A one-dimensional cluster A₅B with contact forces

The real line holds five bosons A of mass 3 and one particle B of mass 1. H = Σpᵢ²/2mᵢ + Σgᵢⱼδ(xᵢ − xⱼ) over 15 pairs (ħ = 1), where g(AA) = −3 and g(AB) = −4. Is A₅B stable, and where is the bottom E of its spectrum?

Decimal bounds, including those on the margin of stability, are rounded outwards (lower ones down, upper ones up). Percentages come from the printed bounds.

A pair of reduced mass μ has the cusp exp(−κ|x|), with κ = −μg: κ(AA) = 3 × 3/2 = 9/2 and κ(AB) = 4 × 3/4 = 3. So A₂ is bound at −½ × 9/2 × 3 = −27/4 and AB is bound at −½ × 3 × 4 = −6.

Hall–Post: the internal kinetic energy is the sum of the pairs' relative ones with weights (mᵢ + mⱼ)/16, and each weight divides that pair's energy. That gives E ≥ −10 × (27/4)/(3/8) − 5 × 6/(1/4) = −300.

Barta: E is at least the least Hψ/ψ of any positive ψ. The product ψ of the 15 cusps cancels every δ, and decays in each gap at the rate a = Σκ of the pairs spanning it. With vᵢ = −∂ᵢ ln ψ/mᵢ, the three orderings up to reflection have
ordering | a | v | Hψ/ψ = −Σ½mv² | probability
AAAAAB | 21, 33, 36, 30, 15 | −7, −4, −1, 2, 5, 15 | −147/2 − 24 − 3/2 − 6 − 75/2 − 225/2 = −255 | 11/26
AAAABA | 21, 33, 36, 30, 21 | −7, −4, −1, 2, 9, 7 | −147/2 − 24 − 3/2 − 6 − 81/2 − 147/2 = −219 | 55/182
AAABAA | 21, 33, 36, 33, 21 | −7, −4, −1, 3, 4, 7 | −147/2 − 24 − 3/2 − 9/2 − 24 − 147/2 = −201 | 25/91
The least value, in AAAAAB, proves E ≥ −255. The probabilities go as 1/Πa, and averaging gives E ≤ −1605/7 ≤ −229.2857.

The v need not be a gradient. Squaring ∂ᵢ + mᵢvᵢ proves E ≥ −max Σ½mv² whenever the separation speeds of two neighbours, before and after their exchange, add up to at least −2g: 6 for AA and 8 for AB. The optimum rounds to this, with v reversed and negated in mirror images.
ordering | v | Σ½mv²
AAAAAB | −6.89, −3.89, −0.89, 2.11, 5.11, 13.4 | 230.72075
AAAABA | −7.11, −4.11, −1.11, 1.89, 8.03, 7.74 | 230.47445
AAABAA | −7.32, −4.32, −1.32, 2.68, 4.54, 7.54 | 230.7668
In AAAAAB, for instance, AA has 2 × 3 = 6 and AB has 8.29 − 0.29 = 8 with AAAABA. Hence E ≥ −230.7668.

For an upper bound, let the rate in a gap depend freely on the two groups that it separates: a = 21.6 for A–A₄B, 13.6 for B–A₅, 33.7 for A₂–A₃B, 29.7 for AB–A₄ and 36.4 for A₃–A₂B.
ordering | probability | v | Σ½mv² | contacts Σga
AAAAAB | 0.4578 | −7.2, −121/30, −0.9, 67/30, 161/30, 13.6 | 246.5 | −64.8 − 101.1 − 109.2 − 89.1 − 54.4 = −418.6
AAAABA | 0.2882 | −7.2, −121/30, −0.9, 67/30, 8.1, 7.2 | 221.4 | −64.8 − 101.1 − 109.2 − 118.8 − 86.4 = −480.3
AAABAA | 0.2540 | −7.2, −121/30, −0.9, 2.7, 121/30, 7.2 | 209.2 | −64.8 − 101.1 − 145.6 − 134.8 − 64.8 = −511.1
The unrounded entries give E ≤ −230.0676, and sums of 3, 8 and 24 such functions, which lack in–out correlation between identical particles, give −230.0947, −230.1353 and −230.1496 (0.53 s).

Against E ≤ −230.1496, relative gaps are 30% for Hall–Post, 11% for Barta and 0.22% for the unrounded v, whose bound is −230.6633 (8 ms). Uncertified, the optimum's multipliers (and the trial state) give probability 0.482 (0.460) to AAAAAB, 0.278 (0.288) to AAAABA and 0.240 (0.252) to AAABAA, while ⟨δ⟩ is 10.09 (10.15) for AA and 7.93 (7.80) for AB.

The same bound on the fragments gives thresholds of −135 for B + A₅, at least −130.9630 for A + A₄B, −147/2 for AB + A₄, at least −71.5313 for A₂ + A₃B and at least −52.3724 for A₃ + A₂B. So A₅B is stable, by at least 95.1496 and at most 95.6633, against B + A₅.